Raising a lower bound with T1 and T2 operators, a few at a time: 6 electrons in 5 orbitals of the anion C[CH-]N with its N–H9 bond stretched to 2.35 Å

The anion C₂H₆N⁻ (SMILES C[CH-]N, with its heavy atoms numbered from the left), with its N–H9 bond stretched from 1.04 to 2.35 Å. Bond lengths in Å: C2–N 1.50; N–H8 1.02. We keep 6 electrons in 5 delocalized RHF/6-31G* orbitals, named by their main parts, and freeze the other 20. Filled in the mean field: 1 = σ(N–H8) + sp(N), 2 = σ(N–H8) − sp(N), 3 = σ(N–H9). Empty: 4 = σ*(C2–N–H9), 5 = σ*(N–H8).

Let a_p and b_p remove an up and a down electron from orbital p, and E_pq = a_p†a_q + b_p†b_q. Then H = Σ h_pq E_pq + ½ Σ (pq|rs) (E_pq E_rs − δ_qr E_ps) is defined by these rounded integrals, with h_pq = h_qp and (pq|rs) = (qp|rs) = (rs|pq). Any others are set to zero. That can drop small repulsion integrals. With that and the rounding, this H is only a model of the active space. Energies are in millihartree.
h11 = −3006, h22 = −2534, h33 = −1538, h44 = −1990, h55 = −1853, h12 = 50, h13 = 44, h14 = −65, h15 = −347, h23 = −63, h24 = 49, h25 = −133, h34 = −315, h35 = 27, h45 = −5
(11|11) = 741, (11|22) = 577, (11|33) = 265, (11|44) = 480, (11|55) = 650, (22|22) = 650, (22|33) = 272, (22|44) = 481, (22|55) = 528, (33|33) = 441, (33|44) = 312, (33|55) = 245, (44|44) = 493, (44|55) = 434, (55|55) = 659
(12|12) = 96, (13|13) = 13, (14|14) = 52, (15|15) = 133, (23|23) = 12, (24|24) = 31, (25|25) = 76, (34|34) = 89, (35|35) = 4, (45|45) = 21
(11|12) = 30, (11|13) = −24, (11|14) = 6, (11|15) = 99, (11|23) = 26, (11|24) = −15, (11|25) = −6, (11|34) = 109, (11|35) = −11, (11|45) = 10, (22|12) = −60, (22|13) = −20, (22|14) = 9, (22|15) = 84, (22|23) = 35, (22|24) = −8, (22|25) = 69, (22|34) = 106, (22|35) = −7, (33|12) = −13, (33|13) = 12, (33|14) = 15, (33|15) = 27, (33|23) = −18, (33|25) = 18, (33|34) = −80, (33|35) = 8, (33|45) = −5, (44|12) = −28, (44|13) = −8, (44|14) = 10, (44|15) = 97, (44|23) = 16, (44|24) = −4, (44|25) = 53, (44|34) = 77, (44|35) = −5, (44|45) = −6, (55|12) = 64, (55|13) = −19, (55|14) = −5, (55|15) = 32, (55|23) = 21, (55|24) = −13, (55|25) = −20, (55|34) = 95, (55|35) = −8, (55|45) = 11
(12|13) = 5, (12|14) = −10, (12|15) = −39, (12|23) = −8, (12|25) = −32, (12|34) = −7, (12|35) = 2, (12|45) = 6, (13|14) = 22, (13|15) = −6, (13|23) = −7, (13|24) = −8, (13|25) = 2, (13|34) = −10, (13|35) = 5, (13|45) = 9, (14|15) = 11, (14|23) = −9, (14|24) = −21, (14|25) = 9, (14|34) = −3, (14|35) = 9, (14|45) = 23, (15|23) = 9, (15|24) = 2, (15|25) = 62, (15|34) = 32, (15|35) = −6, (15|45) = −9, (23|24) = 13, (23|25) = 5, (23|34) = 19, (23|35) = −2, (24|45) = −3, (25|34) = 16, (25|45) = −8, (34|35) = −8, (35|45) = 7

E₀ is the lowest energy of this finite-basis H for 6 electrons with total spin 0. ⟨H⟩ is linear in the moments γ_pq = ⟨E_pq⟩ and Γ(pq|rs) = ⟨E_pq E_rs⟩ − δ_qr γ_ps, the spin-free one- and two-electron reduced density matrices (RDMs). As H is real, we can take the state to be real, with γ_pq = γ_qp and Γ(pq|rs) = Γ(rs|pq) = Γ(qp|sr). Minimizing ⟨H⟩ over all values of the moments that meet a chosen set of necessary conditions is a semidefinite program, and gives a lower bound (the variational 2-RDM method, or bootstrap).

Our operators are the excitations E_pq, the triplet excitations M_pq = √6 b_p†a_q, the singlet pairs S_pq = b_q a_p + b_p a_q, the triplet pairs T_pq = √6 a_q a_p, the hole pairs S† and T†, and c_p = √2 a_p and c†. The square roots only clear fractions. Averaging a state over all directions of its spin leaves γ and Γ unchanged, so we always do so, for trial states too. Then γ and Γ determine the averages of our operators' products, through ⟨a_p†a_q⟩ = γ_pq/2, ⟨a_p†b_r†b_s a_q⟩ = [2Γ(pq|rs) + Γ(ps|rq)]/6 and ⟨a_p†a_r†a_s a_q⟩ = [Γ(pq|rs) − Γ(ps|rq)]/6, and the same with a and b exchanged.

The N-representability conditions that we impose are:
- Sum rules, two for the number of electrons and one for the total spin: Σ γ_pp = 6, Σ_r Γ(pq|rr) = 5γ_pq and Σ_r Γ(pr|rq) = −γ_pq.
- The square O†O has ⟨O†O⟩ ≥ 0 for every real combination O of the operators in a chosen basis, so that their moment matrix ⟨A†B⟩ is positive semidefinite. It has a block for each type of operator, and the constant 1 counts as type E. Complete blocks give the P (S, T), Q (S†, T†) and G (E, M) conditions.

For a cubic operator O, the three-body terms cancel in the anticommutator {O†, O} = O†O + OO†, which we take as its square. So ⟨{O†, O}⟩ ≥ 0 is one more condition on the same moments (Erdahl). Cubic operators in the basis get blocks of their own, with entries ⟨{A†, B}⟩. The blocks Ec and Ma hold the products E_pq c_r (spin 1/2) and M_pq a_r (spin 3/2), and if complete they give the T2 condition. Sc and Ta hold S_pq c_r (spin 1/2) and T_pq a_r (spin 3/2), and give T1. Not all are independent, as S_pq c_r + S_qr c_p + S_rp c_q = 0. As in the T2′ condition, block Ec can also take linear operators L′ and L″, through ⟨(O + L′)†(O + L′) + (O + L″)(O + L″)†⟩ ≥ 0.

This H is small enough to diagonalize, so we do that first. To make a trial state, we take the main kets of the exact lowest state, and optimize and round their amplitudes. This trial state, which we don't normalize, gives an upper bound. In its kets, pq creates the singlet pair a_p†b_q† + a_q†b_p†, and pp creates a_p†b_p†.
ψ = 1000|11 22 33⟩ − 157|11 22 44⟩ + 83|11 22 34⟩ − 63|22 33 55⟩ − 53|11 33 55⟩ + 40|12 33 55⟩ − 34|11 33 44⟩ − 28|22 33 44⟩ − 26|15 22 34⟩ − 18|12 33 44⟩ + 15|11 23 44⟩ − 15|11 24 33⟩ − 14|11 25 34⟩ − 13|14 22 35⟩ + 11|15 22 44⟩ − 10|11 25 33⟩ + 10|22 44 55⟩ + 9|11 22 45⟩ + 9|11 25 44⟩ + 9|11 44 55⟩ − 8|13 22 44⟩ − 6|12 44 55⟩ − 6|14 25 33⟩ − 6|15 22 33⟩ − 6|22 33 45⟩ − 6|22 34 55⟩ − 5|11 34 55⟩ + 5|33 44 55⟩ − 4|11 22 35⟩ − 4|13 22 55⟩ + 4|14 22 33⟩ + 2|12 34 55⟩ − 2|15 24 33⟩ − 2|15 33 44⟩ + |13 25 44⟩
Its energy is U ≈ −8148.702, and its correlation energy, counted from its first ket, is 39. The orbitals hold 1.98, 1.99, 1.94, 0.07 and 0.02 electrons. By the gap we mean U minus the lower bound, and by a gain or loss a rise or fall of the lower bound. We also use E₀ to judge our progress and decide when to stop.

We start with every linear and quadratic operator in the basis. The bound is then −8150.980.

At each step we look for single operators or small groups that would rule out the current minimizer, and shortlist them, mainly by cheap estimates that use ψ. We try each candidate by solving again, and keep the one that raises the bound most per operator. Those that we show or work through are picked afterwards: the winner, and a sample that favours large gains and violations. Choices are made before rounding, and ties or very near ties are broken arbitrarily. Gains, losses and computed bounds follow from the rounded gaps, so a very small gain or loss shows as zero. Moments, matrix entries, weights and other diagnostics are each rounded from unrounded values, so they can disagree in the last digits, or show as zero when small. Numbers are computed in floating point unless they are called proved. Proved bounds are rounded outwards, and the windows between them come from the printed numbers, as do percentages. By the minimizer we mean the optimal moments, taken near their analytic centre if they aren't unique.

In tables, O combines the new operators, and perhaps some already in the basis, so that its square has a negative average at the minimizer.

Steps 1 to 10, showing only what we keep:
step | gap | add | O | ⟨{O†, O}⟩ | in ψ | gain
1 | 2.278 | S11c5, S12c5 | S12c5 + 0.7 S11c5 | −0.0072 | 0.0032 | 0.210
2 | 2.068 | M11a5, M12a5, M31a4 | M11a5 + 0.4 M12a5 − 0.2 M31a4 | −0.0059 | 0.0043 | 0.202
3 | 1.866 | S15c2 | S11c5 + 0.9 S12c5 − 0.9 S15c2 | −0.0079 | 0.0056 | 0.148
4 | 1.718 | M51a2 | M11a5 − 0.15 M31a4 − 0.04 M51a2 | −0.0020 | 0.0037 | 0.118
5 | 1.600 | S22c5 | S11c5 − 0.8 S15c2 − 0.5 S22c5 | −0.0033 | 0.0029 | 0.107
6 | 1.493 | S11c4 | S12c5 + 0.9 S11c5 − 0.4 S15c2 + 0.1 S11c4 | −0.0022 | 0.0027 | 0.113
7 | 1.380 | M23a4 | M11a5 + 0.5 M12a5 + 0.3 M23a4 − 0.2 M31a4 | −0.00057 | 0.0024 | 0.072
8 | 1.308 | S34c2, S44c2 | S15c2 − 0.8 S11c5 + 0.8 S34c2 − 0.7 S12c5 + 0.4 S44c2 | −0.010 | 0.013 | 0.120
9 | 1.188 | M13a4 | M11a5 − 0.6 M13a4 + 0.5 M12a5 − 0.23 M31a4 | −0.00092 | 0.0021 | 0.045
10 | 1.143 | M21a5 | M11a5 + M21a5 + 0.7 M12a5 + 0.4 M23a4 − 0.2 M31a4 − 0.05 M51a2 | −0.0026 | 0.0035 | 0.023

The dual solution is a certificate: it writes ⟨H⟩ as the bound plus nonnegative terms, such as weighted squares. A term's slack is its value in ψ, so the slacks add up to the gap and show where the bound, or ψ, falls short. In a tight certificate, an operator's square can therefore have a large weight only if the operator nearly annihilates ψ. A certificate's split into squares isn't unique, so squares that we quote in different places can come from different splits. If a square averages to −v at the minimizer, forcing it up to zero should raise the bound by about kv²/2, where k is its stiffness. A new operator often gains more than that, since it allows other squares too. One extra solve gives the stiffness of every square: 1/k = gᵀ(∇²Φ)⁻¹g, where g is the gradient of that average with respect to the independent moments, and Φ = −μ Σ log det is the interior-point solver's barrier, summed over the blocks and scalar inequalities, at the central path's point with μ = gap/200.

Step 11. The gap is 1.120. We try 69 candidates, and show 6.
Slack in each block or other part of the certificate, leaving out any that rounds to zero: E 0.50, M 0.11, S 0.04, S† 0.15, T† 0.07, Ma 0.15, Sc 0.10.
The off-diagonal moments that lower the minimizer's energy most, relative to ψ, are γ34 = 0.1351 (0.1339 in ψ; coefficient −630 in ⟨H⟩, counting every term with this moment), Γ(15|15) = −0.130 (−0.124 in ψ; coefficient 133 in ⟨H⟩) and Γ(15|34) = −0.081 (−0.071 in ψ; coefficient 64 in ⟨H⟩).
add | lowest eigenvector of the enlarged matrix | eigenvalue −v | eigenvector's square in ψ | k | kv²/2 | gain
M13a5 | 0.9 M11a5 + 0.3 M12a5 − 0.2 M13a4 + 0.04 M13a5 + … | −0.00034 | 0.0012 | 130000 | 0.008 | 0.016
M31a2 | 0.7 M21a5 + 0.5 M12a5 + 0.3 M11a5 − 0.06 M31a2 + … | −0.00076 | 0.0020 | 23000 | 0.007 | 0.020
M31a3 | 0.8 M21a5 − 0.4 M31a3 + 0.3 M12a5 − 0.2 M11a5 + … | −0.0013 | 0.0029 | 4700 | 0.004 | 0.002
S12c4 | 0.7 S11c5 + 0.6 S12c5 − 0.4 S15c2 + 0.05 S12c4 + … | −0.00030 | 0.00082 | 200000 | 0.009 | 0.018
S14c2 | 0.7 S11c5 − 0.5 S15c2 + 0.5 S12c5 − 0.05 S14c2 + … | −0.00025 | 0.00082 | 280000 | 0.009 | 0.017
S33c4, S45c2 | 0.7 S11c5 − 0.5 S15c2 + 0.4 S12c5 − 0.2 S22c5 + … | −0.00019 | 0.00091 | 260000 | 0.005 | 0.012
We keep M31a2, which takes two electrons from σ(N–H8) + sp(N) and σ(N–H8) − sp(N) and puts one into σ(N–H9).

Step 12. The gap is 1.100. We try 69 candidates, and show 10.
The minimizer has Γ(11|12) = −0.0046 (−0.0040 in ψ; coefficient 60 in ⟨H⟩). For A = M11a5, B = M21a5, C = M31a4 and D = M41a2,
⟨{A†, A}⟩ = 3γ11 − 3Γ(11|11) − Γ(11|55) − 2Γ(15|51) = 0.011941
⟨{A†, B}⟩ = 3γ12 − 3Γ(11|12) − 2Γ(12|55) − Γ(15|52) = 0.015152, ⟨{B†, B}⟩ = 3γ22 − 2Γ(11|22) + Γ(11|55) − Γ(12|21) − Γ(15|51) − 2Γ(22|55) − Γ(25|52) = 0.022067
⟨{A†, C}⟩ = −2Γ(13|45) − Γ(15|43) = 0.02003, ⟨{B†, C}⟩ = −2Γ(23|45) − Γ(25|43) = 0.00656, ⟨{C†, C}⟩ = 3γ33 − 2Γ(11|33) + Γ(11|44) − Γ(13|31) − Γ(14|41) − 2Γ(33|44) − Γ(34|43) = 0.1674
⟨{A†, D}⟩ = −2Γ(14|25) − Γ(15|24) = 0.0504, ⟨{B†, D}⟩ = −3Γ(24|25) = 0.0251, ⟨{C†, D}⟩ = −3Γ(24|34) = 0.061, ⟨{D†, D}⟩ = 3γ44 + Γ(11|22) − 2Γ(11|44) − Γ(12|21) − Γ(14|41) − 2Γ(22|44) − Γ(24|42) = 5.73
So O = A − 0.65B − 0.1C − 0.005D has ⟨{O†, O}⟩ = −0.000049, against 0.0027 in ψ.
Adding M41a2 would give the enlarged matrix the lowest eigenvalue −0.00027, whose eigenvector's square has stiffness 250000, which suggests a gain of 0.009. It gains 0.019.
Other candidates:
add | eigenvector | −v | in ψ | k | kv²/2 | gain
M12a4 | 0.9 M11a5 + 0.3 M12a5 + 0.1 M23a4 + 0.09 M12a4 + … | −0.00023 | 0.0010 | 320000 | 0.008 | 0.017
M21a2 | 0.7 M21a5 − 0.6 M11a5 − 0.3 M21a2 + 0.2 M12a5 + … | −0.0010 | 0.0028 | 15000 | 0.008 | 0.013
M22a4 | 0.9 M11a5 − 0.2 M21a5 + 0.2 M12a5 − 0.1 M22a4 + … | −0.00028 | 0.0013 | 240000 | 0.009 | 0.013
M31a3 | 0.8 M21a5 − 0.4 M31a3 + 0.3 M12a5 − 0.3 M31a4 + … | −0.0017 | 0.0025 | 4800 | 0.007 | 0.009
S13c5, S14c5, S23c5 | 0.7 S14c5 − 0.4 S12c5 − 0.3 S11c5 + 0.3 S23c5 + … | −0.0024 | 0.0023 | 3300 | 0.010 | 0.021
S14c2 | 0.7 S11c5 − 0.5 S15c2 + 0.5 S12c5 − 0.05 S14c2 + … | −0.00021 | 0.00079 | 320000 | 0.007 | 0.015
S14c5, S23c5 | 0.7 S14c5 − 0.5 S12c5 − 0.4 S11c5 + 0.2 S23c5 + … | −0.0014 | 0.0025 | 3100 | 0.003 | 0.014
S23c4 | 0.7 S11c5 − 0.5 S15c2 + 0.4 S12c5 + 0.1 S23c4 + … | −0.00010 | 0.00078 | 670000 | 0.003 | 0.008
S35c2 | 0.7 S11c5 − 0.5 S15c2 + 0.4 S12c5 + 0.08 S35c2 + … | −0.00010 | 0.00094 | 320000 | 0.002 | 0.005
We keep M41a2, which takes two electrons from σ(N–H8) + sp(N) and σ(N–H8) − sp(N) and puts one into σ*(C2–N–H9).

Step 13. The gap is 1.081. We try 69 candidates, and show 9.
Terms with most slack, taking at most one from each block: the square of E15 + 0.75 E25 − 0.33 E55 + 0.31 + … with weight 193 has 0.22; the square of M11a5 + 0.33 M12a5 + 0.21 M23a4 − 0.16 M31a4 + … with weight 117 has 0.16.
The minimizer has γ55 = 0.0254 (0.0234 in ψ) and γ44 = 0.0726 (0.0706 in ψ). For A = S14c5, B = S24c5 and C = S23c5,
⟨{A†, A}⟩ = 4 − 2γ11 − 2γ44 − 2γ55 + 2Γ(11|44) + Γ(11|55) + 2Γ(14|41) + Γ(44|55) = 0.0011
⟨{A†, B}⟩ = −2γ12 + 2Γ(12|44) + Γ(12|55) + 2Γ(14|42) = −0.0047, ⟨{B†, B}⟩ = 4 − 2γ22 − 2γ44 − 2γ55 + 2Γ(22|44) + Γ(22|55) + 2Γ(24|42) + Γ(44|55) = 0.012
⟨{A†, C}⟩ = 2Γ(12|43) + 2Γ(13|42) = −0.0047, ⟨{B†, C}⟩ = −2γ34 + 2Γ(22|34) + 2Γ(23|42) + Γ(34|55) = −0.003, ⟨{C†, C}⟩ = 4 − 2γ22 − 2γ33 − 2γ55 + 2Γ(22|33) + Γ(22|55) + 2Γ(23|32) + Γ(33|55) = 0.024
So O = A + 0.4B + 0.2C has ⟨{O†, O}⟩ = −0.0021, against 0.0024 in ψ.
Adding S14c5, S23c5 and S24c5 would give eigenvalue −0.0028 and stiffness 1800, so we expect 0.007. They gain 0.021, and separately they gain 0.000, 0.010 and 0.001.
Other candidates:
add | eigenvector | −v | in ψ | k | kv²/2 | gain
M13a5 | 0.9 M11a5 + 0.3 M12a5 − 0.2 M13a4 + 0.04 M13a5 + … | −0.00029 | 0.0012 | 140000 | 0.006 | 0.013
M21a2 | 0.7 M11a5 − 0.6 M21a5 + 0.4 M21a2 − 0.1 M12a5 + … | −0.0013 | 0.0020 | 19000 | 0.016 | 0.032
M31a3 | 0.8 M21a5 − 0.5 M31a3 + 0.3 M12a5 − 0.3 M31a4 + … | −0.0017 | 0.0025 | 4700 | 0.007 | 0.008
M42a4 | 0.9 M11a5 + 0.3 M23a4 − 0.2 M13a4 + 0.1 M42a4 + … | −0.00016 | 0.0015 | 190000 | 0.002 | 0.007
M43a5 | 0.7 M11a5 + 0.5 M21a5 + 0.4 M12a5 − 0.03 M43a5 + … | −0.00014 | 0.0013 | 200000 | 0.002 | 0.011
S12c4 | 0.7 S11c5 + 0.6 S12c5 − 0.4 S15c2 + 0.06 S12c4 + … | −0.00033 | 0.00081 | 200000 | 0.011 | 0.021
S14c5, S23c5 | 0.7 S14c5 − 0.5 S12c5 − 0.4 S11c5 + 0.2 S23c5 + … | −0.0016 | 0.0025 | 3100 | 0.004 | 0.014
S23c5 | 0.7 S11c5 + 0.5 S12c5 − 0.4 S15c2 − 0.1 S23c5 + … | −0.00040 | 0.0011 | 49000 | 0.004 | 0.010
We keep M21a2, which takes two electrons from σ(N–H8) + sp(N) and σ(N–H8) − sp(N) and puts one into σ(N–H8) − sp(N).

Step 14. The gap is 1.049. We try 69 candidates, and show 7.
The minimizer has Γ(11|44) = 0.1307 (0.1333 in ψ) and γ55 = 0.0254 (0.0234 in ψ). For A = S14c5, B = S24c5 and C = S23c5,
⟨{A†, A}⟩ = 4 − 2γ11 − 2γ44 − 2γ55 + 2Γ(11|44) + Γ(11|55) + 2Γ(14|41) + Γ(44|55) = 0.0012
⟨{A†, B}⟩ = −2γ12 + 2Γ(12|44) + Γ(12|55) + 2Γ(14|42) = −0.0048, ⟨{B†, B}⟩ = 4 − 2γ22 − 2γ44 − 2γ55 + 2Γ(22|44) + Γ(22|55) + 2Γ(24|42) + Γ(44|55) = 0.011
⟨{A†, C}⟩ = 2Γ(12|43) + 2Γ(13|42) = −0.0034, ⟨{B†, C}⟩ = −2γ34 + 2Γ(22|34) + 2Γ(23|42) + Γ(34|55) = −0.002, ⟨{C†, C}⟩ = 4 − 2γ22 − 2γ33 − 2γ55 + 2Γ(22|33) + Γ(22|55) + 2Γ(23|32) + Γ(33|55) = 0.024
So O = A + 0.4B + 0.2C has ⟨{O†, O}⟩ = −0.0016, against 0.0024 in ψ.
Adding S14c5, S23c5 and S24c5 would give eigenvalue −0.0030 and stiffness 1600, so we expect 0.007. They gain 0.021, and separately they gain 0.002, 0.013 and 0.000.
Other candidates:
add | eigenvector | −v | in ψ | k | kv²/2 | gain
M11a3, M33a4, M43a4 | 0.6 M43a4 + 0.5 M11a3 + 0.5 M33a4 − 0.3 M13a4 + … | −0.0038 | 0.0031 | 2500 | 0.018 | 0.029
M31a3 | 0.7 M21a5 − 0.4 M31a3 − 0.4 M21a2 + 0.3 M12a5 + … | −0.0016 | 0.0025 | 6400 | 0.008 | 0.011
S12c4 | 0.7 S11c5 + 0.6 S12c5 − 0.4 S15c2 + 0.06 S12c4 + … | −0.00037 | 0.00076 | 210000 | 0.014 | 0.024
S14c2 | 0.7 S11c5 − 0.5 S15c2 + 0.4 S12c5 − 0.05 S14c2 + … | −0.00029 | 0.00075 | 290000 | 0.012 | 0.021
S33c4 | 0.7 S11c5 − 0.5 S15c2 + 0.4 S12c5 − 0.09 S33c4 + … | −0.00012 | 0.00075 | 720000 | 0.005 | 0.010
S55c2 | 0.7 S11c5 + 0.5 S12c5 − 0.4 S15c2 − 0.06 S55c2 + … | −0.00016 | 0.00083 | 200000 | 0.003 | 0.006
We keep S12c4, which takes three electrons from σ(N–H8) + sp(N), σ(N–H8) − sp(N) and σ*(C2–N–H9).

Step 15. The gap is 1.025. We try 69 candidates, and show 8.
The minimizer has Γ(11|12) = −0.0044 (−0.0040 in ψ; coefficient 60 in ⟨H⟩). For A = M11a5, B = M21a5, C = M21a2 and D = M31a3,
⟨{A†, A}⟩ = 3γ11 − 3Γ(11|11) − Γ(11|55) − 2Γ(15|51) = 0.01225
⟨{A†, B}⟩ = 3γ12 − 3Γ(11|12) − 2Γ(12|55) − Γ(15|52) = 0.01510, ⟨{B†, B}⟩ = 3γ22 − 2Γ(11|22) + Γ(11|55) − Γ(12|21) − Γ(15|51) − 2Γ(22|55) − Γ(25|52) = 0.02271
⟨{A†, C}⟩ = −2Γ(12|25) − Γ(15|22) = 0.00344, ⟨{B†, C}⟩ = Γ(11|25) − Γ(12|51) − 3Γ(22|25) = 0.00674, ⟨{C†, C}⟩ = 3γ22 − Γ(11|22) − 2Γ(12|21) − 3Γ(22|22) = 0.0077
⟨{A†, D}⟩ = −2Γ(13|35) − Γ(15|33) = −0.00934, ⟨{B†, D}⟩ = −2Γ(23|35) − Γ(25|33) = 0.00047, ⟨{C†, D}⟩ = −Γ(22|33) − 2Γ(23|32) = −0.0022, ⟨{D†, D}⟩ = 3γ33 − Γ(11|33) − 2Γ(13|31) − 3Γ(33|33) = 0.0444
So O = A − 0.7B + 0.26C + 0.23D has ⟨{O†, O}⟩ = −0.00027, against 0.0038 in ψ.
Adding M31a3 would give eigenvalue −0.0016 and stiffness 5900, so we expect 0.008. It gains 0.009.
Other candidates:
add | eigenvector | −v | in ψ | k | kv²/2 | gain
M22a4 | 0.9 M11a5 − 0.3 M21a5 + 0.3 M21a2 − 0.1 M22a4 + … | −0.00014 | 0.0013 | 310000 | 0.003 | 0.006
M32a4 | 0.7 M11a5 − 0.4 M21a5 + 0.4 M23a4 + 0.1 M32a4 + … | −0.00063 | 0.0017 | 27000 | 0.005 | 0.017
M42a3 | 0.8 M11a5 + 0.4 M23a4 − 0.3 M13a4 + 0.019 M42a3 + … | −0.00040 | 0.0014 | 94000 | 0.008 | 0.021
M44a5 | 0.8 M11a5 + 0.4 M12a5 + 0.3 M21a5 − 0.07 M44a5 + … | −0.00016 | 0.0011 | 110000 | 0.001 | 0.003
S14c5 | 0.6 S14c5 − 0.6 S12c5 − 0.5 S11c5 + 0.1 S15c2 + … | −0.0013 | 0.0014 | 3700 | 0.003 | 0.005
S14c5, S33c5, S34c5 | 0.7 S14c5 − 0.5 S12c5 − 0.4 S11c5 − 0.2 S34c5 + … | −0.0019 | 0.0019 | 3200 | 0.006 | 0.007
S22c1 | 0.7 S11c5 + 0.5 S12c5 − 0.4 S15c2 − 0.004 S22c1 + … | −0.00011 | 0.00063 | 1300000 | 0.008 | 0.010
We keep M42a3, which takes two electrons from σ(N–H8) − sp(N) and σ(N–H9) and puts one into σ*(C2–N–H9).

Step 16. The gap is 1.004. We try 69 candidates, and show 7.
The minimizer has Γ(44|44) = 0.0565 (0.0540 in ψ) and Γ(14|33) = 0.0136 (0.0156 in ψ; coefficient 30 in ⟨H⟩). For A = M43a4, B = M11a3, C = M13a4 and D = M12a3,
⟨{A†, A}⟩ = 3γ44 − Γ(33|44) − 2Γ(34|43) − 3Γ(44|44) = 0.0031
⟨{A†, B}⟩ = Γ(11|44) + 2Γ(14|41) = −0.0040, ⟨{B†, B}⟩ = 3γ11 − 3Γ(11|11) − Γ(11|33) − 2Γ(13|31) = 0.0111
⟨{A†, C}⟩ = 3γ14 − Γ(13|34) − 2Γ(14|33) − 3Γ(14|44) = 0.0042, ⟨{B†, C}⟩ = 3Γ(11|14) + Γ(13|34) − Γ(14|33) = 0.0017, ⟨{C†, C}⟩ = 3γ11 − 2Γ(11|33) − 2Γ(11|44) − Γ(13|31) − Γ(14|41) + Γ(33|44) − Γ(34|43) = 0.0101
⟨{A†, D}⟩ = Γ(12|44) + 2Γ(14|42) = −0.0020, ⟨{B†, D}⟩ = −3Γ(11|12) + Γ(12|33) − Γ(13|32) = −0.0063, ⟨{C†, D}⟩ = 2Γ(11|24) + Γ(12|41) + Γ(23|34) − Γ(24|33) = −0.0013, ⟨{D†, D}⟩ = 3γ11 − 2Γ(11|22) − 2Γ(11|33) − Γ(12|21) − Γ(13|31) + Γ(22|33) − Γ(23|32) = 0.027
So O = A + 0.5B − 0.4C + 0.2D has ⟨{O†, O}⟩ = −0.0013, against 0.0045 in ψ.
Adding M11a3, M12a3 and M43a4 would give eigenvalue −0.0029 and stiffness 1700, so we expect 0.007. They gain 0.010, and separately they gain 0.002, 0.002 and 0.006.
Other candidates:
add | eigenvector | −v | in ψ | k | kv²/2 | gain
M12a4 | 0.9 M11a5 − 0.3 M21a5 + 0.2 M21a2 + 0.07 M12a4 + … | −0.00010 | 0.0011 | 430000 | 0.002 | 0.006
M13a5 | 0.8 M11a5 − 0.3 M13a4 + 0.3 M23a4 + 0.05 M13a5 + … | −0.00036 | 0.00094 | 120000 | 0.008 | 0.018
M13a5, M31a5, M53a5 | 0.7 M11a5 + 0.4 M53a5 + 0.4 M23a4 − 0.3 M13a4 + … | −0.0014 | 0.0021 | 9100 | 0.009 | 0.036
M33a4 | 0.9 M11a5 + 0.3 M33a4 − 0.2 M13a4 + 0.2 M23a4 + … | −0.00036 | 0.0012 | 150000 | 0.010 | 0.022
S14c5 | 0.6 S14c5 − 0.6 S12c5 − 0.5 S11c5 + 0.1 S15c2 + … | −0.0016 | 0.0014 | 3300 | 0.004 | 0.006
S22c1 | 0.7 S11c5 + 0.5 S12c5 − 0.4 S15c2 − 0.004 S22c1 + … | −0.00011 | 0.00063 | 1300000 | 0.008 | 0.011
We keep M33a4, which takes two electrons from σ(N–H9) and σ*(C2–N–H9) and puts one into σ(N–H9).

Step 17. The gap is 0.982. We try 67 candidates, and show 9.
add | eigenvector | −v | in ψ | k | kv²/2 | gain
M11a2, M41a5 | 0.6 M21a2 − 0.6 M21a5 − 0.4 M11a2 + 0.3 M11a5 + … | −0.00069 | 0.0013 | 18000 | 0.004 | 0.007
M11a3, M12a3, M43a4 | 0.6 M43a4 + 0.5 M11a3 + 0.4 M33a4 + 0.3 M12a3 + … | −0.0054 | 0.0013 | 1300 | 0.019 | 0.020
M11a3, M43a4 | 0.7 M43a4 + 0.4 M11a3 + 0.4 M33a4 − 0.3 M13a4 + … | −0.0039 | 0.0026 | 2600 | 0.020 | 0.018
M22a4 | 0.7 M11a5 − 0.6 M21a5 + 0.3 M21a2 − 0.1 M22a4 + … | −0.00017 | 0.0016 | 120000 | 0.002 | 0.005
M51a3 | 0.9 M11a5 − 0.3 M21a5 + 0.2 M33a4 + 0.009 M51a3 + … | −0.00036 | 0.0012 | 170000 | 0.011 | 0.023
M51a5 | 0.8 M21a5 + 0.4 M12a5 + 0.2 M23a4 + 0.2 M51a5 + … | −0.00013 | 0.0020 | 45000 | <0.001 | 0.002
S14c5, S15c4, S24c5 | 0.8 S14c5 − 0.4 S11c5 − 0.3 S12c5 + 0.3 S24c5 + … | −0.0031 | 0.0012 | 1100 | 0.005 | 0.009
S15c4 | 0.7 S11c5 − 0.5 S15c2 + 0.3 S12c5 + 0.3 S15c4 + … | −0.00049 | 0.00087 | 14000 | 0.002 | 0.005
S22c1 | 0.7 S11c5 + 0.6 S12c5 − 0.4 S15c2 − 0.004 S22c1 + … | −0.00011 | 0.00062 | 1200000 | 0.007 | 0.011
We keep M51a3, which takes two electrons from σ(N–H8) + sp(N) and σ(N–H9) and puts one into σ*(N–H8).

Step 18. The gap is 0.959. We try 68 candidates, and show 4.
Gains from some candidates: M11a3, M12a3 and M13a5 → 0.024; M11a3 and M43a4 → 0.022; M31a3 → 0.014; M41a3 → 0.012.
A larger group can help where its members can't. So when progress is slow, we may also add many of a block's operators at once, and repeatedly drop those that the certificate needs least. Of the groups along the way that are small enough for one step (never over 14) and keep over 15% of the gain that the pruning starts with, we take the one that gains most per operator. Blocks that are hardly violated or lack fewer than four operators are left out. A dash means that the operators added gain too little to be worth pruning, or that pruning left no such group. In block Ec the pruning starts from only 64 of the missing operators.
block | lowest eigenvalue if complete | missing operators | gain from all | group left by pruning | its gain | per operator
Ec | −0.012 | 135 | 0.889 | – | – | –
Ma | −0.012 | 37 | 0.693 | M11a4, M12a4, M13a5, M14a5, M21a4, M23a5, M24a5, M31a5, M32a4, M43a4, M52a3, M53a5, M54a5 | 0.301 | 0.023
Sc | −0.011 | 42 | 0.409 | S14c5, S22c1, S33c1, S33c5, S34c5, S44c1, S44c5, S55c1, S55c2 | 0.102 | 0.011
We keep M11a4, M12a4, M13a5, M14a5, M21a4, M23a5, M24a5, M31a5, M32a4, M43a4, M52a3, M53a5 and M54a5.

Step 19. The gap is 0.658. We try 52 candidates, and show 10.
Slack by part: E 0.30, M 0.02, S 0.02, S† 0.09, T† 0.03, Ma 0.14, Sc 0.06.
Terms with most slack: the square of E15 + 0.65 E25 − 0.24 E55 + 0.44 + … with weight 253 has 0.14; the square of M11a5 + 0.44 M23a4 + 0.26 M33a4 + 0.22 M31a5 + … with weight 98 has 0.07; the square of S11c5 + 0.82 S12c5 − 0.66 S15c2 − 0.23 S34c2 + … with weight 42 has 0.06.
add | eigenvector | −v | in ψ | k | kv²/2 | gain
M22a5 | 0.7 M22a5 − 0.3 M53a5 + 0.3 M31a5 − 0.2 M12a5 + … | −0.0014 | 0.00053 | 16000 | 0.016 | 0.023
M31a3 | 0.6 M31a3 − 0.4 M43a4 + 0.4 M31a4 − 0.3 M21a5 + … | −0.0017 | 0.00082 | 11000 | 0.016 | 0.033
M33a5, M34a5 | 0.8 M33a5 + 0.4 M11a5 − 0.2 M31a5 − 0.2 M21a5 + … | −0.0023 | 0.00076 | 12000 | 0.032 | 0.071
M33a5, M34a5, M44a5 | 0.6 M44a5 − 0.6 M33a5 − 0.3 M11a5 − 0.2 M32a4 + … | −0.0037 | 0.0010 | 6400 | 0.044 | 0.106
M34a5 | 0.6 M31a5 − 0.5 M43a4 + 0.3 M11a4 + 0.01 M34a5 + … | −0.00048 | 0.00071 | 61000 | 0.007 | 0.012
M34a5, M41a4, M44a5 | 0.8 M44a5 + 0.4 M41a4 − 0.3 M31a4 + 0.2 M21a5 + … | −0.0032 | 0.00062 | 10000 | 0.051 | 0.127
M34a5, M44a5 | 0.9 M44a5 − 0.3 M11a5 + 0.2 M21a5 − 0.2 M32a4 + … | −0.0022 | 0.00064 | 21000 | 0.051 | 0.074
M42a4 | 0.4 M31a5 + 0.4 M54a5 − 0.4 M42a4 + 0.3 M21a4 + … | −0.0011 | 0.0012 | 13000 | 0.008 | 0.016
M44a5 | 0.6 M31a5 − 0.5 M43a4 + 0.3 M11a4 + 0.1 M44a5 + … | −0.00050 | 0.00073 | 33000 | 0.004 | 0.009
S24c3 | 0.7 S11c5 + 0.5 S12c5 − 0.4 S15c2 − 0.2 S24c3 + … | −0.00016 | 0.00061 | 880000 | 0.011 | 0.013
We keep M34a5, M41a4 and M44a5. To see why M44a5 and M34a5 go together, note that (M44a5)†|11 22 34⟩ = (M34a5)†|11 22 33⟩. These kets have amplitudes 83 and 1000 in ψ, so they cancel in the adjoint of M44a5 − 0.083 M34a5. Its square averages to 0.0055 in ψ, against 0.045 for M44a5 alone.

Step 20. The gap is 0.531. We try 52 candidates, and show 10.
add | eigenvector | −v | in ψ | k | kv²/2 | gain
M12a3 | 0.6 M11a4 + 0.4 M21a4 + 0.3 M31a5 + 0.1 M12a3 + … | −0.00037 | 0.00089 | 21000 | 0.001 | 0.005
M32a3, M33a5 | 0.6 M33a5 + 0.4 M32a3 − 0.4 M44a5 + 0.3 M32a4 + … | −0.0024 | 0.00062 | 12000 | 0.035 | 0.094
M33a5 | 0.7 M33a5 + 0.4 M11a5 − 0.3 M44a5 + 0.2 M53a5 + … | −0.0015 | 0.00064 | 20000 | 0.023 | 0.043
M33a5, M43a5 | 0.7 M33a5 − 0.5 M44a5 + 0.3 M32a4 + 0.2 M53a5 + … | −0.0029 | 0.00058 | 7000 | 0.029 | 0.069
M41a3 | 0.5 M33a4 + 0.4 M31a4 − 0.4 M32a4 − 0.07 M41a3 + … | −0.00093 | 0.00065 | 20000 | 0.009 | 0.017
M41a5 | 0.6 M31a5 + 0.5 M12a4 + 0.4 M21a4 + 0.2 M41a5 + … | −0.00068 | 0.00083 | 18000 | 0.004 | 0.011
M52a5 | 0.5 M21a5 − 0.5 M21a2 + 0.5 M54a5 + 0.4 M52a5 + … | −0.0012 | 0.00071 | 27000 | 0.019 | 0.038
S24c3 | 0.7 S11c5 + 0.5 S12c5 − 0.4 S15c2 − 0.1 S24c3 + … | −0.00015 | 0.00064 | 1000000 | 0.011 | 0.012
S45c1, S55c1, S55c2 | 0.7 S12c5 + 0.5 S55c1 + 0.4 S55c2 + 0.3 S22c5 + … | −0.00095 | 0.0013 | 22000 | 0.010 | 0.016
S55c4 | 0.7 S11c5 + 0.6 S12c5 − 0.4 S15c2 − 0.003 S55c4 + … | −0.000070 | 0.00072 | 990000 | 0.002 | 0.005
We keep M32a3 and M33a5. Note that (M33a5)†|11 22 34⟩ = −(M34a5)†|11 22 33⟩. These kets have amplitudes 83 and 1000 in ψ, so they cancel in the adjoint of M33a5 + 0.083 M34a5. Its square averages to 0.011 in ψ, against 0.051 for M33a5 alone. The new certificate has M33a5 in the square of M11a5 + 0.54 M33a5 + 0.28 M23a4 + 0.17 M53a5 + …, with weight 57, and its cross terms with M33a5 supply 32 of the coefficient 54 of γ35 in ⟨H⟩.

Step 21. The gap is 0.437. We try 50 candidates, and show 7.
Slack by part: E 0.155, M 0.016, S 0.027, S† 0.051, T† 0.019, Ma 0.116, Sc 0.053.
Terms with most slack: the square of E15 + 0.65 E25 + 0.21 E34 + 0.44 + … with weight 264 has 0.12; the square of M11a5 + 0.36 M23a4 + 0.34 M33a4 − 0.29 M21a5 + … with weight 96 has 0.05; the square of S11c5 + 0.81 S12c5 − 0.67 S15c2 − 0.24 S34c2 + … with weight 34 has 0.05.
add | eigenvector | −v | in ψ | k | kv²/2 | gain
M11a2 | 0.6 M21a5 + 0.5 M11a2 − 0.4 M21a2 + 0.3 M12a5 + … | −0.0011 | 0.00039 | 24000 | 0.015 | 0.020
M41a5, M42a5, M51a4 | 0.5 M41a5 + 0.4 M42a5 − 0.4 M11a4 − 0.3 M54a5 + … | −0.0030 | 0.0011 | 2200 | 0.010 | 0.044
M51a4 | 0.6 M54a5 + 0.3 M43a4 + 0.3 M31a5 − 0.1 M51a4 + … | −0.00044 | 0.00062 | 48000 | 0.005 | 0.010
M51a5 | 0.5 M51a5 + 0.3 M21a4 + 0.3 M41a4 + 0.3 M31a5 + … | −0.00059 | 0.00036 | 31000 | 0.005 | 0.013
M52a5 | 0.6 M21a5 + 0.5 M54a5 − 0.4 M21a2 + 0.3 M52a5 + … | −0.00090 | 0.00038 | 52000 | 0.021 | 0.030
S13c4 | 0.7 S11c5 + 0.5 S12c5 − 0.5 S15c2 + 0.05 S13c4 + … | −0.000063 | 0.00064 | 1600000 | 0.003 | 0.004
S24c3 | 0.7 S11c5 + 0.6 S12c5 − 0.4 S15c2 − 0.1 S24c3 + … | −0.000084 | 0.00062 | 1700000 | 0.006 | 0.006
We keep M52a5, which takes two electrons from σ(N–H8) − sp(N) and σ*(N–H8) and puts one into σ*(N–H8).

Step 22. The gap is 0.407. We try 50 candidates, and show 10.
add | eigenvector | −v | in ψ | k | kv²/2 | gain
M11a2 | 0.4 M11a2 − 0.4 M21a2 + 0.4 M21a5 + 0.3 M44a5 + … | −0.00038 | 0.00029 | 36000 | 0.003 | 0.006
M12a3 | 0.4 M11a4 − 0.4 M33a4 + 0.4 M33a5 + 0.07 M12a3 + … | −0.000075 | 0.00044 | 170000 | <0.001 | 0.002
M31a3 | 0.5 M31a3 + 0.4 M33a5 − 0.3 M31a5 + 0.3 M31a4 + … | −0.0010 | 0.00026 | 15000 | 0.008 | 0.018
M41a5, M42a5 | 0.5 M41a5 + 0.5 M42a5 − 0.4 M31a5 − 0.2 M11a4 + … | −0.0024 | 0.0012 | 2900 | 0.008 | 0.020
M42a4 | 0.4 M44a5 + 0.4 M42a4 + 0.3 M52a5 + 0.3 M21a5 + … | −0.00035 | 0.00026 | 47000 | 0.003 | 0.006
M51a5 | 0.5 M51a5 + 0.3 M21a5 − 0.3 M33a5 + 0.3 M31a5 + … | −0.00094 | 0.00032 | 22000 | 0.010 | 0.018
M53a4 | 0.5 M44a5 − 0.5 M54a5 − 0.3 M11a5 + 0.2 M53a4 + … | −0.00027 | 0.00046 | 49000 | 0.002 | 0.007
S14c5, S55c1, S55c2 | 0.7 S12c5 + 0.4 S55c1 + 0.4 S11c5 + 0.3 S55c2 + … | −0.0012 | 0.0010 | 30000 | 0.022 | 0.028
S55c1 | 0.7 S12c5 + 0.6 S11c5 − 0.3 S15c2 + 0.07 S55c1 + … | −0.00018 | 0.00060 | 380000 | 0.006 | 0.009
S55c1, S55c2 | 0.7 S12c5 + 0.5 S11c5 + 0.4 S55c1 + 0.3 S55c2 + … | −0.00091 | 0.00089 | 36000 | 0.015 | 0.023
We keep M31a3, which takes two electrons from σ(N–H8) + sp(N) and σ(N–H9) and puts one into σ(N–H9). The new certificate has M31a3 in the square of M11a5 + 0.98 M21a5 − 0.95 M33a4 − 0.45 M31a3 + …, with weight 18.

Step 23. The gap is 0.389. We try 50 candidates, and show 7.
Gains from some candidates: M11a2 → 0.013; M32a5 → 0.009; M32a5, M41a5 and M42a5 → 0.033; M41a3 → 0.010; M41a5 → 0.007; M42a4 → 0.013; S22c1 → 0.006.
We again add many operators at once and prune them. In block Ec the pruning starts from only 64 of the missing operators.
block | lowest eigenvalue if complete | missing operators | gain from all | group left by pruning | its gain | per operator
Ec | −0.0054 | 135 | 0.319 | – | – | –
Ma | −0.0032 | 17 | 0.123 | M41a3, M41a5, M42a5, M51a4, M52a4 | 0.062 | 0.012
Sc | −0.0041 | 42 | 0.115 | S55c1, S55c2 | 0.019 | 0.010
We keep M11a2, which takes two electrons from σ(N–H8) + sp(N) and σ(N–H8) − sp(N) and puts one into σ(N–H8) + sp(N).

Step 24. The gap is 0.376. We try 48 candidates, and show 10.
add | eigenvector | −v | in ψ | k | kv²/2 | gain
M12a3 | 0.6 M33a4 + 0.4 M43a4 − 0.3 M11a4 − 0.06 M12a3 + … | −0.000065 | 0.00029 | 420000 | 0.001 | 0.004
M32a5 | 0.6 M32a5 + 0.4 M44a5 + 0.3 M31a5 − 0.3 M33a5 + … | −0.0011 | 0.00039 | 9700 | 0.006 | 0.011
M32a5, M41a5, M42a5 | 0.6 M41a5 + 0.4 M42a5 − 0.4 M31a5 − 0.4 M32a5 + … | −0.0024 | 0.0013 | 5000 | 0.014 | 0.037
M41a5 | 0.6 M54a5 − 0.3 M12a4 − 0.3 M21a4 − 0.2 M41a5 + … | −0.00048 | 0.00070 | 34000 | 0.004 | 0.011
M41a5, M42a5 | 0.6 M41a5 + 0.5 M42a5 − 0.4 M31a5 − 0.2 M11a4 + … | −0.0020 | 0.0014 | 3800 | 0.008 | 0.022
M42a5 | 0.5 M12a4 − 0.5 M54a5 + 0.5 M21a4 − 0.1 M42a5 + … | −0.00033 | 0.00035 | 50000 | 0.003 | 0.008
S14c5, S55c1, S55c2 | 0.7 S12c5 + 0.4 S55c1 + 0.4 S11c5 + 0.3 S55c2 + … | −0.0011 | 0.0010 | 29000 | 0.018 | 0.028
S22c1 | 0.7 S11c5 + 0.6 S12c5 − 0.4 S15c2 − 0.004 S22c1 + … | −0.000091 | 0.00059 | 2000000 | 0.008 | 0.007
S23c4 | 0.7 S11c5 + 0.6 S12c5 − 0.4 S15c2 + 0.1 S23c4 + … | −0.000078 | 0.00059 | 1900000 | 0.006 | 0.006
S24c3 | 0.7 S11c5 + 0.6 S12c5 − 0.4 S15c2 − 0.1 S24c3 + … | −0.000076 | 0.00057 | 2000000 | 0.006 | 0.006
We keep M32a5, M41a5 and M42a5. Since M42a5 takes an electron from the nearly empty σ*(N–H8), and its adjoint puts an electron into the nearly full σ(N–H8) − sp(N), both nearly annihilate ψ, and its square averages to only 0.043 there. The new certificate has M42a5 in the square of M33a4 − 0.94 M31a5 + 0.93 M41a5 + 0.82 M42a5 + …, with weight 3.9, and its cross terms with M42a5 supply −12 of the coefficient −56 of Γ(12|44) in ⟨H⟩.

At steps 1 and 9 we also tried adding many operators at once and pruning them, but got no better small group. With 45 operators added, the bound is −8149.041 and the gap is 0.339. We stop here to keep the program small.

To judge what completing one block would gain, we can add up kv²/2 over the negative eigenvectors that it would have at the last minimizer:
block | lowest eigenvalue | Σ kv²/2 | gain
Ec | −0.0037 | 0.35 | 0.269
Ma | −0.0012 | 0.031 | 0.073
Sc | −0.0021 | 0.054 | 0.084
Ta | 0 | 0 | 0.000
Completing every cubic block would leave a gap of 0.068.

Call an orbital full if it holds over 1.5 electrons in ψ, empty if under 0.5, and otherwise half-full. This is what the bound loses when a whole class of operators is taken out of the basis, leaving aside the constant and any linear operators:
block | takes electrons from | puts them into | operators | loss
Ma | full, full | full | 5 | 0.154
Ma | empty, full | full | 16 | 1.179
Ma | empty, empty | full | 3 | 0.226
Ma | full, full | empty | 5 | 0.156
Ma | empty, full | empty | 6 | 0.218
Ma | empty, empty | empty | 2 | 0.115
Sc | empty, full, full | – | 7 | 0.037
Sc | empty, empty, full | – | 1 | 0.009

A cheaper search takes the candidate with the highest score per operator at each step, without trying the others. Let −v be the lowest eigenvalue that the candidate's block would have at the minimizer, and s the average in ψ of that eigenvector's square. To offset the factors √6, we divide the violations in blocks Ma and Ta by 1.5 before comparing them. From the same start, each score picks up to 13 operators, and stops sooner if it finds no candidate that fits. These are its picks, and the gap after each:
By the violation v: S11c5 and S12c5 → 2.068; S13c5, S14c5, S23c5 and S24c5 → 1.932; S15c2 → 1.864; S12c4 and S22c5 → 1.789; S11c4 → 1.733; S55c3 → 1.667; S55c1 and S55c2 → 1.595.
By the relative violation v/(v + s): S11c5 and S12c5 → 2.068; S25c1 → 2.010; S11c4 → 1.955; S14c5 → 1.943; S24c5 → 1.905; S22c5 → 1.889; S23c5 → 1.829; S13c5 → 1.796; S12c4 → 1.733; S55c3 → 1.667; S22c4 → 1.636; S55c2 → 1.610.
By their product v²/(v + s): S11c5 and S12c5 → 2.068; S13c5, S14c5, S23c5 and S24c5 → 1.932; S15c2 → 1.864; M11a5, M12a5 and M31a4 → 1.601; S22c5 → 1.531; S34c2 and S44c2 → 1.438.
By the estimate kv²/2, capped at gap × v/(v + s): S11c5 and S12c5 → 2.068; M11a5, M12a5 and M31a4 → 1.866; S25c1 → 1.718; M13a4 → 1.605; S11c4 → 1.523; S22c5 → 1.426; M51a2 → 1.329; M23a4 → 1.269; S23c4 and S44c2 → 1.142.
The search above left 1.143 after 13 operators.

The sum-of-squares certificate for the conditions that we chose, rounded to rational numbers and verified in exact arithmetic, proves E₀ ≥ −8149.041. These are some of its main squares:
weight | operator | slack
124 | M11a5 + 0.39 M23a4 − 0.32 M13a4 + 0.31 M33a4 + … | 0.021
42 | M54a5 − 0.47 M33a4 + 0.41 M31a5 − 0.4 M12a4 + … | 0.010
38 | M44a5 + 0.36 M43a4 + 0.35 M53a5 + 0.33 M41a4 + … | 0.014
27 | M33a4 − 0.84 M21a5 + 0.66 M21a2 + 0.59 M43a4 + … | 0.022
25 | S11c5 + 0.91 S12c5 − 0.59 S15c2 − 0.16 S34c2 + … | 0.035
24 | M21a4 + 0.88 M12a4 + 0.75 M53a5 − 0.52 M31a5 + … | 0.020
Since M21a4 puts an electron into the nearly full σ(N–H8) − sp(N), and its adjoint puts an electron into the nearly full σ(N–H8) + sp(N), both nearly annihilate ψ, and its square averages to only 0.037 there.

With the trial state, we have proved −8149.041 ≤ E₀ ≤ −8148.701, a window of 0.340, or 0.87% of ψ's correlation energy. Our earlier diagonalization gave E₀ ≈ −8148.750, so the lower bound is off by 0.291 and the upper by 0.049.